Testing eleven moments of four fermion modes

The c are fermion operators, and n = c†c. Does any state have these means?
  (a) ⟨n₃⟩ = 0.3, ⟨n₄⟩ = 1, ⟨n₁n₂⟩ = 0.35, ⟨n₁n₃⟩ = 0.2, ⟨n₁n₄⟩ = 0.5, ⟨n₂n₄⟩ = 0.15, ⟨n₃n₄⟩ = 0.25, ⟨n₂c†₁c₄⟩ = 0.05, ⟨n₃c†₂c₄⟩ = 0.25, ⟨n₄c†₁c₃⟩ = 0.1, ⟨c†₁c†₄c₃c₂⟩ = 0.5
  (b) ⟨n₃⟩ = 0.4, ⟨n₄⟩ = 0.3, ⟨n₁n₂⟩ = 0.55, ⟨n₁n₃⟩ = 0.05, ⟨n₁n₄⟩ = 0.15, ⟨n₂n₄⟩ = 0.2, ⟨n₃n₄⟩ = 0.05, ⟨n₂c†₁c₄⟩ = −0.2, ⟨n₃c†₂c₄⟩ = −0.2, ⟨n₄c†₁c₃⟩ = 0.25, ⟨c†₁c†₄c₃c₂⟩ = −0.1
  (c) ⟨n₃⟩ = 0.32, ⟨n₄⟩ = 0.76, ⟨n₁n₂⟩ = 0.36, ⟨n₁n₃⟩ = 0.24, ⟨n₁n₄⟩ = 0.16, ⟨n₂n₄⟩ = 0.36, ⟨n₃n₄⟩ = 0.14, ⟨n₂c†₁c₄⟩ = −0.16, ⟨n₃c†₂c₄⟩ = 0.36, ⟨n₄c†₁c₃⟩ = −0.08, ⟨c†₁c†₄c₃c₂⟩ = −0.18
  (d) ⟨n₃⟩ = 0.5, ⟨n₄⟩ = 0.6, ⟨n₁n₂⟩ = 0, ⟨n₁n₃⟩ = 0, ⟨n₁n₄⟩ = 0.1, ⟨n₂n₄⟩ = 0.4, ⟨n₃n₄⟩ = 0.1, ⟨n₂c†₁c₄⟩ = 0, ⟨n₃c†₂c₄⟩ = −0.2, ⟨n₄c†₁c₃⟩ = 0.1, ⟨c†₁c†₄c₃c₂⟩ = 0.2

(a) For A = x₁·c†₃c₄c₁ + x₂·n₃c₄ + x₃·c†₄c₂c₁ + x₄·n₄c₂ with real x, every state has ⟨A†A + AA†⟩ = xᵀMx ≥ 0 (the T2 condition). Here Mᵢⱼ is the real part of ⟨Oᵢ†Oⱼ + OⱼOᵢ†⟩, for the operators O in A. The given means are real, so the adjoint of each operator has the same mean:
  M₁₁ = ⟨n₃⟩ − ⟨n₁n₃⟩ + ⟨n₁n₄⟩ − ⟨n₃n₄⟩; M₁₂ = −⟨n₄c†₁c₃⟩; M₁₃ = 0; M₁₄ = −⟨c†₁c†₄c₃c₂⟩
  M₂₂ = ⟨n₃⟩; M₂₃ = 0; M₂₄ = −⟨n₃c†₂c₄⟩
  M₃₃ = ⟨n₄⟩ + ⟨n₁n₂⟩ − ⟨n₁n₄⟩ − ⟨n₂n₄⟩; M₃₄ = −⟨n₂c†₁c₄⟩
  M₄₄ = ⟨n₄⟩
With the given numbers, M = [[0.35, −0.1, 0, −0.5], [−0.1, 0.3, 0, −0.25], [0, 0, 0.7, −0.05], [−0.5, −0.25, −0.05, 1]]. No principal 2 × 2 minor is negative. Completing squares,
  20xᵀMx = (1/14)(14x₃ − x₄)² + (1/6)(−2x₁ + 6x₂ − 5x₄)² + (1/57)(19x₁ − 35x₄)² − (762/133)x₄².

The squared forms are independent, so a negative coefficient makes xᵀMx negative for some x, and no state has these means. For example, A = n₃c₄ + n₄c₂ + c†₃c₄c₁ demands 2⟨n₃⟩ + ⟨n₄⟩ − ⟨n₁n₃⟩ + ⟨n₁n₄⟩ − ⟨n₃n₄⟩ − 2⟨n₃c†₂c₄⟩ − 2⟨n₄c†₁c₃⟩ − 2⟨c†₁c†₄c₃c₂⟩ ≥ 0, but 2·0.3 + 1 − 0.2 + 0.5 − 0.25 − 2·0.25 − 2·0.1 − 2·0.5 = −0.05.

(b) With the given numbers, M = [[0.45, −0.25, 0, 0.1], [−0.25, 0.4, 0, 0.2], [0, 0, 0.5, 0.2], [0.1, 0.2, 0.2, 0.3]]. Completing squares,
  20xᵀMx = (2/5)(5x₃ + 2x₄)² + (1/8)(−5x₁ + 8x₂ + 4x₄)² + (3/80)(15x₁ + 8x₄)² − (41/16)x₁².

No state has these means: A = 2n₃c₄ − 2n₄c₂ + c†₃c₄c₁ + c†₄c₂c₁ demands 5⟨n₃⟩ + 5⟨n₄⟩ + ⟨n₁n₂⟩ − ⟨n₁n₃⟩ − ⟨n₂n₄⟩ − ⟨n₃n₄⟩ + 4⟨n₂c†₁c₄⟩ + 8⟨n₃c†₂c₄⟩ − 4⟨n₄c†₁c₃⟩ + 4⟨c†₁c†₄c₃c₂⟩ ≥ 0, but 5·0.4 + 5·0.3 + 0.55 − 0.05 − 0.2 − 0.05 + 4·(−0.2) + 8·(−0.2) − 4·0.25 + 4·(−0.1) = −0.05.

(c) With the given numbers, M = [[0.1, 0.08, 0, 0.18], [0.08, 0.32, 0, −0.36], [0, 0, 0.6, 0.16], [0.18, −0.36, 0.16, 0.76]]. Completing squares,
  50xᵀMx = (2/15)(15x₃ + 4x₄)² + (1/5)(5x₁ + 4x₂ + 9x₄)² + (1/80)(32x₂ − 63x₄)² − (7187/240)x₄².

No state has these means: A = −n₃c₄ − n₄c₂ + c†₃c₄c₁ demands 2⟨n₃⟩ + ⟨n₄⟩ − ⟨n₁n₃⟩ + ⟨n₁n₄⟩ − ⟨n₃n₄⟩ − 2⟨n₃c†₂c₄⟩ + 2⟨n₄c†₁c₃⟩ + 2⟨c†₁c†₄c₃c₂⟩ ≥ 0, but 2·0.32 + 0.76 − 0.24 + 0.16 − 0.14 − 2·0.36 + 2·(−0.08) + 2·(−0.18) = −0.06.

(d) With the given numbers, M = [[0.5, −0.1, 0, −0.2], [−0.1, 0.5, 0, 0.2], [0, 0, 0.1, 0], [−0.2, 0.2, 0, 0.6]]. Completing squares,
  10xᵀMx = x₃² + (2/3)(−x₁ + x₂ + 3x₄)² + (1/39)(13x₁ − x₂)² + (56/13)x₂².

No square has a negative coefficient, which proves nothing by itself. But the means are those of |1001⟩ + 2|0110⟩ + 2|0101⟩ + |0011⟩ (created in the order of the modes), of squared norm 10.